Choosing N-representability conditions beyond P, Q and G: the valence electrons of MgC⁺ at 2.50 Å

MgC⁺, with its nuclei 2.50 Å apart along z. We keep 5 electrons in 8 localized ROHF/cc-pVDZ orbitals of the quartet, and freeze the other 12. Filled in the mean field: 1 = s(C). Half filled: 2 = σ(Mg–C), 3 = px(C), 4 = py(C). Empty: 5 = px(Mg), 6 = py(Mg), 7 = pz(Mg), 8 = σ*(Mg–C).

H = Σ h_pq E_pq + ½ Σ (pq|rs)(E_pq E_rs − δ_qr E_ps), where E_pq = a_p†a_q + b_p†b_q, and a and b annihilate up and down electrons. Our bounds are for this finite model, defined by these rounded integrals, with h_pq = h_qp, (pq|rs) = (qp|rs) = (rs|pq) and all others zero. Repulsion integrals under 8 were replaced by their mean field. All energies are in millihartree.
h11 = −2678, h22 = −1569, h33 = −2314, h44 = −2314, h55 = −1115, h66 = −1115, h77 = −1139, h88 = −2186, h12 = 148, h17 = 138, h18 = 162, h27 = −229, h28 = 387, h35 = 145, h46 = 145, h78 = −14
(11|11) = 553, (11|22) = 279, (11|33) = 537, (11|44) = 537, (11|55) = 195, (11|66) = 195, (11|77) = 215, (11|88) = 515, (22|22) = 294, (22|33) = 265, (22|44) = 265, (22|55) = 250, (22|66) = 250, (22|77) = 254, (22|88) = 281, (33|33) = 565, (33|44) = 509, (33|55) = 191, (33|66) = 185, (33|77) = 204, (33|88) = 488, (44|44) = 565, (44|55) = 185, (44|66) = 191, (44|77) = 204, (44|88) = 488, (55|55) = 254, (55|66) = 225, (55|77) = 227, (55|88) = 198, (66|66) = 254, (66|77) = 227, (66|88) = 198, (77|77) = 257, (77|88) = 214, (88|88) = 521
(12|12) = 37, (13|13) = 108, (14|14) = 108, (17|17) = 16, (18|18) = 98, (23|23) = 11, (24|24) = 11, (25|25) = 45, (26|26) = 45, (27|27) = 47, (28|28) = 64, (34|34) = 28, (35|35) = 13, (38|38) = 26, (46|46) = 13, (48|48) = 26, (56|56) = 14, (57|57) = 15, (58|58) = 11, (67|67) = 15, (68|68) = 11, (78|78) = 10
(11|12) = −47, (11|17) = −49, (11|18) = −56, (11|27) = 65, (11|28) = −111, (11|35) = −54, (11|46) = −54, (11|78) = 27, (22|12) = 12, (22|18) = −12, (22|27) = 18, (33|12) = −57, (33|17) = −51, (33|18) = −37, (33|27) = 61, (33|28) = −108, (33|35) = −60, (33|46) = −52, (33|78) = 24, (44|12) = −57, (44|17) = −51, (44|18) = −37, (44|27) = 61, (44|28) = −108, (44|35) = −52, (44|46) = −60, (44|78) = 24, (55|12) = 21, (55|18) = −14, (55|28) = 30, (55|35) = 9, (66|12) = 21, (66|18) = −14, (66|28) = 30, (66|46) = 9, (77|12) = 20, (77|18) = −22, (77|27) = −12, (77|28) = 22, (88|12) = −47, (88|17) = −48, (88|18) = −40, (88|27) = 54, (88|28) = −112, (88|35) = −48, (88|46) = −48, (88|78) = 24
(12|17) = 18, (12|18) = −36, (12|28) = 36, (12|35) = 16, (12|46) = 16, (13|15) = −14, (13|23) = −20, (13|25) = 17, (13|37) = −14, (13|57) = 11, (14|16) = −14, (14|24) = −20, (14|26) = 17, (14|47) = −14, (14|67) = 11, (17|28) = 21, (17|35) = 12, (17|46) = 12, (18|27) = −8, (18|28) = −12, (18|78) = −20, (23|38) = −9, (24|48) = −9, (25|58) = 21, (26|68) = 21, (27|28) = −21, (27|78) = 14, (28|35) = 22, (28|46) = 22, (35|46) = 11

How cheaply can we bound the energy E of the lowest quartet to within 2? The variational 2-RDM (two-electron reduced density matrix) lower bound, or bootstrap, is a semidefinite program. Its unknowns are the one- and two-body moments (expectation values), and it minimizes ⟨H⟩ under conditions that the true state meets. The moments that it finds, the minimizer, need not be those of any state. They can be taken real, and averaged over spin rotations and the changes of orbitals' signs that leave H unchanged. For an open shell, averaging over rotations makes the program smaller but the bound weaker. We start with the sum rules ⟨N⟩ = 5, ⟨E_pq N⟩ = 5⟨E_pq⟩ and ⟨S²⟩ = 15/4, and with ⟨O†O⟩ ≥ 0 for every O that removes two electrons (the P condition), adds two (Q) or moves one (G). At each step we try further conditions, going on to larger ones, up to a limit, if none gains much. We shortlist them by their results, and from that list keep the cheapest that meets the target, or else the cheapest that gains at least nine tenths as much as the best.

For orbital 1, say, α1 = a1†a1, β1 = b1†b1, α1′ = 1 − α1, n1 = E11, q1 = n1 − 1, S1 is its spin, and z1 and s1 project on zero and single occupation. A configuration lists the number of electrons in each orbital. The upper bound comes from a truncated configuration-interaction (CI) trial state, here CISD (up to two electrons moved from 21110000), at −7589.47. Its main configurations, with their weights rounded down, are 21110000 90.1%, 11110001 2.5%, 20110001 1.5%, 01110002 1.0%, 20011001 1.0%, 20100101 1.0%. We build several such states with the help of full CI, which is affordable here, and pick one with a small error. Full CI also guides the search, by showing how much is left to gain. Numbers are computed in floating point unless they are called proved. Proved bounds are rounded outwards. Unproved energies and gains can be off by 1 in their last digit, as we round them so that they add up. Working uses the printed numbers, an expectation value given without working uses the unrounded moments, and a 0 may be a small number rounded.

Step 1. P, Q and G give −7613.30, which leaves a gap of 23.83. We show a few of the moments, rounded, in units of 10⁻³. We mostly pick ones that differ a lot from the trial state's, or that a test below depends on.
moment | meaning | trial state | minimizer
n8 | electrons in σ*(Mg–C) | 88 | 276
s3 | px(C) singly occupied | 984 | 882
z1 | s(C) empty | 13 | 68
S1·S3 | spin correlation of s(C) and px(C) | 8 | 30
S1·S4 | spin correlation of s(C) and py(C) | 8 | 30
E82 | an electron from σ(Mg–C) to σ*(Mg–C) | −150 | −188
E81² | a pair from s(C) to σ*(Mg–C) | −197 | −310
Against the trial state, the minimizer changes the terms of H that move no electrons by +46.4. Among the others, it saves most on moving an electron from σ(Mg–C) to σ*(Mg–C) (−15.3), then a pair from s(C) to σ*(Mg–C) (−11.0), then an electron from pz(Mg) to σ*(Mg–C) (−9.6).

Erdahl's T1 condition is ⟨O†O + OO†⟩ ≥ 0 for any sum O of products of three annihilators. The three-body terms cancel. T2 is like T1, but for products of a creator followed by two annihilators. The negative eigenvalues of the whole T1 matrix, over spin orbitals, add up to −413 in those units, with most weight on products of the orbitals 228 (15%), 138 (13%), 148 (13%) and 134 (7%). Those of T2 add up to −1094, led by 1†13 (8%), 1†14 (8%), 1†12 (7%) and 1†18 (6%).

To find the numbered tests, we scan thousands of simple inequalities at the minimizer, and pick a few that it breaks, favouring short ones with a large estimated gain.

(1) The spin of py(C) can couple to s(C) only while that holds one electron, and S1·S4 is −¾ in a singlet and ¼ in a triplet. So S1·S4 ≤ ¼ s1.
⟨¼ s1 − S1·S4⟩ = ¼(20) − 30 = −25, which is impossible. The trial state gives 2.

(2) While s(C) holds one electron, the other orbitals have spin 1 or 2, to make 3/2 in all. Then S1·S = ½(S² + S1² − (S − S1)²) is 5/4 or −¾. So S1·S ≤ (5/4) s1.
⟨S1·S⟩ = ⟨¾ s1 + S1·S2 + S1·S3 + S1·S4 + S1·S5 + S1·S6 + S1·S7 + S1·S8⟩ = ¾(20) + (−6) + 30 + 30 + (−2) + (−2) + (−1) + 16 = 80
⟨(5/4) s1 − S1·S⟩ = (5/4)(20) − 80 = −55, which is impossible. The trial state gives 10. Mixing in 55/65 ≈ 85% of the trial state would repair it, so alone it can close at most that much of the gap.

(3) X = β1′ + β4 − α1′ takes integer values, so X(X − 1) ≥ 0.
⟨½X(X − 1)⟩ = ⟨α1′ − α1′β1′ − α1′β4 + β1′β4⟩ = 77 − 68 − 55 + 35 = −11, which is impossible. The trial state gives 15.2. So alone it can close at most 11/26.2 ≈ 42% of the gap.

Braces limit O to some orbitals. Three sets in braces give the orbitals for each of O's three factors. Doublet or quartet limits O to that spin. We can ask that a few orbitals have a positive reduced density matrix, with only the electron numbers and spins that the other orbitals can complete. Its higher moments are new unknowns, shared with any other condition on those orbitals. Three-positivity is ⟨O†O⟩ ≥ 0 for every O with terms of degree one and three, with the three-body moments as new unknowns.
A condition's cost is its number of Lagrange multipliers: one for an equation or inequality, and r(r + 1)/2 for each spin block with r rows, which makes 6304 for P, Q and G. Its least eigenvalue is that of its matrix at the current minimizer, in the moments' units, with a row for each distinct product of operators. Its gain is the rise in the bound when we add it and solve again. A density matrix has a row for each allowed state. Higher moments are chosen to make the least eigenvalue as large as possible, even where kept conditions share them.
To search for good orbitals for a type of condition, we estimate the gains of many choices, solve with up to three of the most promising, and list the best. Other candidates may just take the orbitals of a numbered test. In all we solve with 16 conditions, and list 11.
condition | cost | least eigenvalue | gain
(2) alone | 1 | – | 2.14
(1) alone | 1 | – | 3.64
(3) alone | 1 | – | 0.92
(2) for every choice of orbitals | 8 | – | 5.18
(1) for every choice of orbitals | 56 | – | 6.83
quartet T1 on {1,2,3,4,5,6} | 210 | 34 | 0.00
T2 on {1,2,7}†{1,2}{3,4} | 378 | −36 | 6.87
density matrices of all pairs | 392 | −13 | 7.92
density matrix of {1,2,3,8} | 438 | −2.7 | 11.32
T1 on {1,2,3,4,8} | 875 | −34 | 6.03
three-positivity on {1,2,3} | 1094 | −21 | 5.40
We keep the density matrix of {1,2,3,8}, and the gap falls to 12.51.

Step 2. The unit is now 10⁻⁴.
moment | meaning | trial state | minimizer
q4 | excess electrons in py(C) | −136 | −829
s4 | py(C) singly occupied | 9837 | 9142
z1 | s(C) empty | 130 | 333
q3q4 | excess electrons in px(C) times excess electrons in py(C) | 2 | −174
E81² | a pair from s(C) to σ*(Mg–C) | −1974 | −2598

The negative eigenvalues of T1 add up to −996, led by 148 (35%), 144 (11%), 124 (9%) and 147 (6%). Those of T2 add up to −5109, led by 1†14 (8%), 1†12 (6%), 1†13 (5%) and 1†17 (3%).

(4) X = −q3 − q4, or 2 less the electrons in px(C) and py(C), takes integer values, so X² ≥ X.
⟨X⟩ = ⟨−q3 − q4⟩ = −(−248) − (−829) = 1077
⟨X²⟩ = ⟨2 − s3 − s4 + 2 q3q4⟩ = 20000 − 9707 − 9142 + 2(−174) = 803
⟨½X(X − 1)⟩ = ½(803) − ½(1077) = −137, which is impossible. The trial state gives 28.1.

(5) W = S1·S2 − 3 S1·S4 vanishes unless s(C) has an unpaired electron. If only orbital 2 has one too, W ≥ −¾, and if only 4 has, W ≥ −¾. If both have, W is −½ in the quartet and ½ ± ½√13 in the doublets. So, rounding down, W ≥ −(11/8) s1.
⟨(11/8) s1 + S1·S2 − 3 S1·S4⟩ = (11/8)(292) + (−104) − 3(185) = −257.5, which is impossible. The trial state gives 209. So alone it can close at most 257.5/466.5 ≈ 55% of the gap.

We solve with 12 conditions, and list 8.
condition | cost | least eigenvalue | gain
(5) alone | 1 | – | 0.59
density matrix of {3,4} | 14 | −27 | 0.16
(4) for every choice of orbitals | 28 | – | 0.16
T1 on {1,2,4,8} | 220 | −155 | 1.29
T1 on {1,8}{4,6}{1,2,7} | 308 | −175 | 1.75
three-positivity on {1,2,4} | 1094 | −93 | 1.67
T2 on {1,2,7,8}†{4,6}{1,2,8} | 1476 | −178 | 2.26
quartet T1 | 1596 | 55 | 0.00
We keep T2 on {1,2,7,8}†{4,6}{1,2,8}, and the gap falls to 10.25.

Step 3.
moment | meaning | trial state | minimizer
q3 | excess electrons in px(C) | −136 | −301
q4 | excess electrons in py(C) | −136 | −701
s4 | py(C) singly occupied | 9837 | 9288
E82 | an electron from σ(Mg–C) to σ*(Mg–C) | −1503 | −1711
E87 | an electron from pz(Mg) to σ*(Mg–C) | −123 | −392

The negative eigenvalues of T1 add up to −544, led by 148 (16%), 138 (14%), 117 (10%) and 128 (8%). Those of T2 add up to −3508, led by 1†13 (6%), 3†18 (3%), 1†14 (3%) and 2†18 (2%).

(6) This tests the amplitude for moving two electrons from py(C) and px(Mg) to px(C) and py(Mg) with the T2 operators u = b5†a3b3, v = b5†a4b4, w = b6†a3b4 and x = b6†b3a4, writing (u,v) for ⟨u†v + vu†⟩.
(u,u) = ⟨α3β3β5′ + α3′β3′β5⟩ = ⟨β5 + α3β3 − α3β5 − β3β5⟩ = 139 + 19 − 46 − 18 = 94
(v,v) = ⟨α4β4β5′ + α4′β4′β5⟩ = ⟨β5 + α4β4 − α4β5 − β4β5⟩ = 139 + 5 − 45 − 89 = 10
(w,w) = ⟨α3β4β6′ + α3′β4′β6⟩ = ⟨β6 + α3β4 − α3β6 − β4β6⟩ = 138 + 1481 − 46 − 15 = 1558
(x,x) = ⟨β3α4β6′ + β3′α4′β6⟩ = ⟨β6 + β3α4 − β3β6 − α4β6⟩ = 138 + 1481 − 91 − 29 = 1499
(u,v) = ⟨a4†b4†b3a3⟩ = 0
(u,w) = ⟨−b3†b6†b5b4⟩ = 90
(u,x) = ⟨a3†b6†b5a4⟩ = −45
(v,w) = ⟨−a4†b6†b5a3⟩ = −33
(v,x) = ⟨b4†b6†b5b3⟩ = 16
(w,x) = ⟨−a3†b4†b3a4⟩ = 1481
For O = u − v − w + x, (O,O) = 94 + 10 + 1558 + 1499 − 2(0) − 2(90) + 2(−45) + 2(−33) − 2(16) − 2(1481) = −169, which is impossible. The trial state gives 29.7.

T2′ extends T2 by letting each of its two squares add its own single annihilators, on any of the same orbitals, to O.
We solve with 24 conditions, and list 12. From a long list like this one we also drop some at random, but never the best of all.
condition | cost | least eigenvalue | gain
(6) with any coefficients | 10 | −42 | 0.37
T1 on {4}{1,2,8}{1,2,7,8} | 141 | −39 | 0.22
T1 on {1,8}{4,6}{1,2,7} | 308 | −38 | 0.24
density matrices of {1,2,3,7} and {3,4,5,6} | 876 | −3.5 | 1.57
three-positivity on {1,2,4} | 1094 | −26 | 0.37
T1 on {1,2,3,4,7,8} | 2695 | −46 | 0.93
T2′ on {1,2,3,5,7,8}†{1,2}{1,3,8} | 3546 | −94 | 1.56
T1 on {1,2,3,4,5,7,8} | 6958 | −55 | 1.34
T2 on {1,2,3,5,7,8}†{1,3}{1,2,5,7,8} | 8040 | −115 | 1.25
T2′ on {1,2,5,7,8}†{1,2,3,8}{1,2,3,7,8} | 10053 | −137 | 1.65
all of T1 | 15792 | −63 | 2.02
T2′ on {1,2,3,4,7,8} | 30201 | −125 | 2.53
The last addition has cut the gain of T1 on {1,8}{4,6}{1,2,7} from 1.75 to 0.24. We keep T2′ on {1,2,3,4,7,8}, and the gap falls to 7.72.

Step 4.
moment | meaning | trial state | minimizer
q4 | excess electrons in py(C) | −136 | −633
s4 | py(C) singly occupied | 9837 | 9357
q4n8 | excess electrons in py(C) times electrons in σ*(Mg–C) | −103 | −446
S4·S8 | spin correlation of py(C) and σ*(Mg–C) | 129 | 250
E87 | an electron from pz(Mg) to σ*(Mg–C) | −123 | −355
Against the trial state, the minimizer changes the terms of H that move no electrons by +19.4. Among the others, it saves most on moving an electron from pz(Mg) to σ*(Mg–C) (−4.0), then an electron from σ(Mg–C) to σ*(Mg–C) (−3.8), then a pair from s(C) to py(C) (−2.8).

The negative eigenvalues of T1 add up to −452, led by 148 (28%), 128 (8%), 158 (7%) and 144 (6%). Those of T2 add up to −2044, led by 1†13 (4%), 1†14 (4%), 5†34 (4%) and 5†33 (4%).

(7) This tests the amplitude for moving an electron from σ(Mg–C) to σ*(Mg–C) with the T1 operators u = a1a4b8, v = a1b4a8, w = a1a2b4 and x = a1b2a4.
(u,u) = ⟨α1α4β8 + α1′α4′β8′⟩ = ⟨α1′ − α1′α4 − α1′β8 + α4β8⟩ = 158
(v,v) = ⟨α1β4α8 + α1′β4′α8′⟩ = ⟨α1′ − α1′β4 − α1′α8 + β4α8⟩ = 138
(w,w) = ⟨α1α2β4 + α1′α2′β4′⟩ = ⟨α1′ − α1′α2 − α1′β4 + α2β4⟩ = 1528
(x,x) = ⟨α1β2α4 + α1′β2′α4′⟩ = ⟨α1′ − α1′β2 − α1′α4 + β2α4⟩ = 1676
(u,v) = ⟨−a4†b8†b4a8⟩ = 167
(u,w) = ⟨a4†b8†b4a2⟩ = 273
(u,x) = ⟨b8†b2α1′ − b8†b2α4⟩ = 176
(v,w) = ⟨a8†a2α1′ − a8†a2β4⟩ = 213
(v,x) = ⟨a8†b4†b2a4⟩ = 273
(w,x) = ⟨−a2†b4†b2a4⟩ = 1363
For O = 4u − 4v − w + x, (O,O) = 16(158) + 16(138) + 1528 + 1676 − 32(167) − 8(273) + 8(176) + 8(213) − 8(273) − 2(1363) = −1386, which is impossible. The trial state gives 1263. So alone it can close at most 1386/2649 ≈ 52% of the gap.

condition | cost | least eigenvalue | gain
(7) alone | 1 | – | 0.15
T1 on {1}{4}{2,8} | 13 | −41 | 0.16
density matrices of all pairs | 392 | −12 | 0.18
quartet T1 | 1596 | 91 | 0.00
all of T1 | 15792 | −76 | 1.07
T2′ on {1,2,3,5,6,7,8}†{1,3,4,7,8}{1,2,3,6,7,8} | 62520 | −78 | 2.55
We keep T2′ on {1,2,3,5,6,7,8}†{1,3,4,7,8}{1,2,3,6,7,8}, and the gap falls to 5.17.

Step 5.
moment | meaning | trial state | minimizer
n8 | electrons in σ*(Mg–C) | 879 | 1496
q4 | excess electrons in py(C) | −136 | −554
q4n8 | excess electrons in py(C) times electrons in σ*(Mg–C) | −103 | −404
S4·S8 | spin correlation of py(C) and σ*(Mg–C) | 129 | 255
E87 | an electron from pz(Mg) to σ*(Mg–C) | −123 | −338

The negative eigenvalues of T1 add up to −192, led by 148 (51%), 144 (13%), 124 (6%) and 128 (5%). Those of T2 add up to −339, led by 6†44 (11%), 1†13 (8%), 6†48 (5%) and 6†34 (5%).

(8) This tests the amplitude for moving an electron from s(C) to σ(Mg–C) with the T1 operators u = a1a4b8, v = a1b4a8, w = a2a4b8 and x = a2b4a8.
(u,u) = ⟨α1α4β8 + α1′α4′β8′⟩ = ⟨α1′ − α1′α4 − α1′β8 + α4β8⟩ = 165
(v,v) = ⟨α1β4α8 + α1′β4′α8′⟩ = ⟨α1′ − α1′β4 − α1′α8 + β4α8⟩ = 156
(w,w) = ⟨α2α4β8 + α2′α4′β8′⟩ = ⟨1 − α2 − α4 − β8 + α2α4 + α2β8 + α4β8⟩ = 3173
(x,x) = ⟨α2β4α8 + α2′β4′α8′⟩ = ⟨1 − α2 − β4 − α8 + α2β4 + α2α8 + β4α8⟩ = 1747
(u,v) = ⟨−a4†b8†b4a8⟩ = 170
(u,w) = ⟨−a2†a1 + a2†a1α4 + a2†a1β8⟩ = −219
(u,x) = 0
(v,w) = 0
(v,x) = ⟨−a2†a1 + a2†a1β4 + a2†a1α8⟩ = −112
(w,x) = ⟨−a4†b8†b4a8⟩ = 170
For O = 13u − 13v + w − x, (O,O) = 169(165) + 169(156) + 3173 + 1747 − 338(170) + 26(−219) − 26(0) − 26(0) + 26(−112) − 2(170) = −7237, which is impossible. The trial state gives 10818.

condition | cost | least eigenvalue | gain
(8) with any coefficients | 10 | −21 | 0.05
T1 on {1,2,4,8} | 220 | −42 | 0.20
quartet T1 | 1596 | 84 | 0.00
all of T1 | 15792 | −58 | 0.43
T2 on {1,2,3,5,6,8}†{1,2,3,4,5,8}{1,2,3,4,6,8} | 47904 | −15 | 0.06
T2′ on {1,2,3,4,5,7,8}†{1,2,3,4}{1,3,4,5,6,8} | 49906 | −23 | 0.50
We keep T2′ on {1,2,3,4,5,7,8}†{1,2,3,4}{1,3,4,5,6,8}, and the gap falls to 4.67.

Step 6.
moment | meaning | trial state | minimizer
n8 | electrons in σ*(Mg–C) | 879 | 1422
q4 | excess electrons in py(C) | −136 | −527
s4 | py(C) singly occupied | 9837 | 9462
E82 | an electron from σ(Mg–C) to σ*(Mg–C) | −1503 | −1693
E87 | an electron from pz(Mg) to σ*(Mg–C) | −123 | −310

The negative eigenvalues of T1 add up to −179, led by 148 (56%), 144 (9%), 134 (9%) and 128 (6%). Those of T2 add up to −165, led by 6†44 (9%), 1†13 (8%), 1†14 (7%) and 6†34 (6%).

condition | cost | least eigenvalue | gain
all of T1 | 15792 | −58 | 0.42
three-positivity on {2,3,4,5,6} | 21330 | −1.8 | 0.01
T2 on {1,2,5,6,7,8}†{1,2,4,5,8}{1,3,4,6,7,8} | 57411 | −5.9 | 0.06
We keep all of T1, and the gap falls to 4.25.

In one more step we solve with 4 conditions, but the one that we would keep narrows the gap by only 4%. We stop without it.

These six additions cost 160333, and fall short of the target. Leaving out each addition in turn would lose 0.82, 0.00, 0.32, 0.58, 0.49 and 0.42. For comparison, P, Q and G would leave 13.47 with all of T1 at a cost of 15792, or 4.32 with all of T2′ at a cost of 164856.

For the member of the multiplet with Sz = S, which S₊ annihilates, instead of the average over rotations, P, Q and G alone would cost 18200 and leave an energy gap of 2.05.

For the conditions that we kept, the Lagrange multipliers write H as a constant plus terms with nonnegative expectation values (a sum-of-squares certificate, too long to print). Rounding them and the trial state, checking in exact arithmetic and rounding the result outwards proves −7593.73 ≤ E ≤ −7589.46.
Evaluating the certificate in the trial state shows where the remaining gap is, rounded so as to add up: 0.22 in P, 0.44 in Q, 0.78 in G, 0.19 in the density matrix of {1,2,3,8}, 0.50 in T2′ on {1,2,3,4,7,8}, 0.97 in T2′ on {1,2,3,5,6,7,8}†{1,3,4,7,8}{1,2,3,6,7,8}, 0.88 in T2′ on {1,2,3,4,5,7,8}†{1,2,3,4}{1,3,4,5,6,8} and 0.27 in all of T1. The other condition has under 0.01. Full CI gives −7590.36, so 0.89 of the gap is the trial state's own error.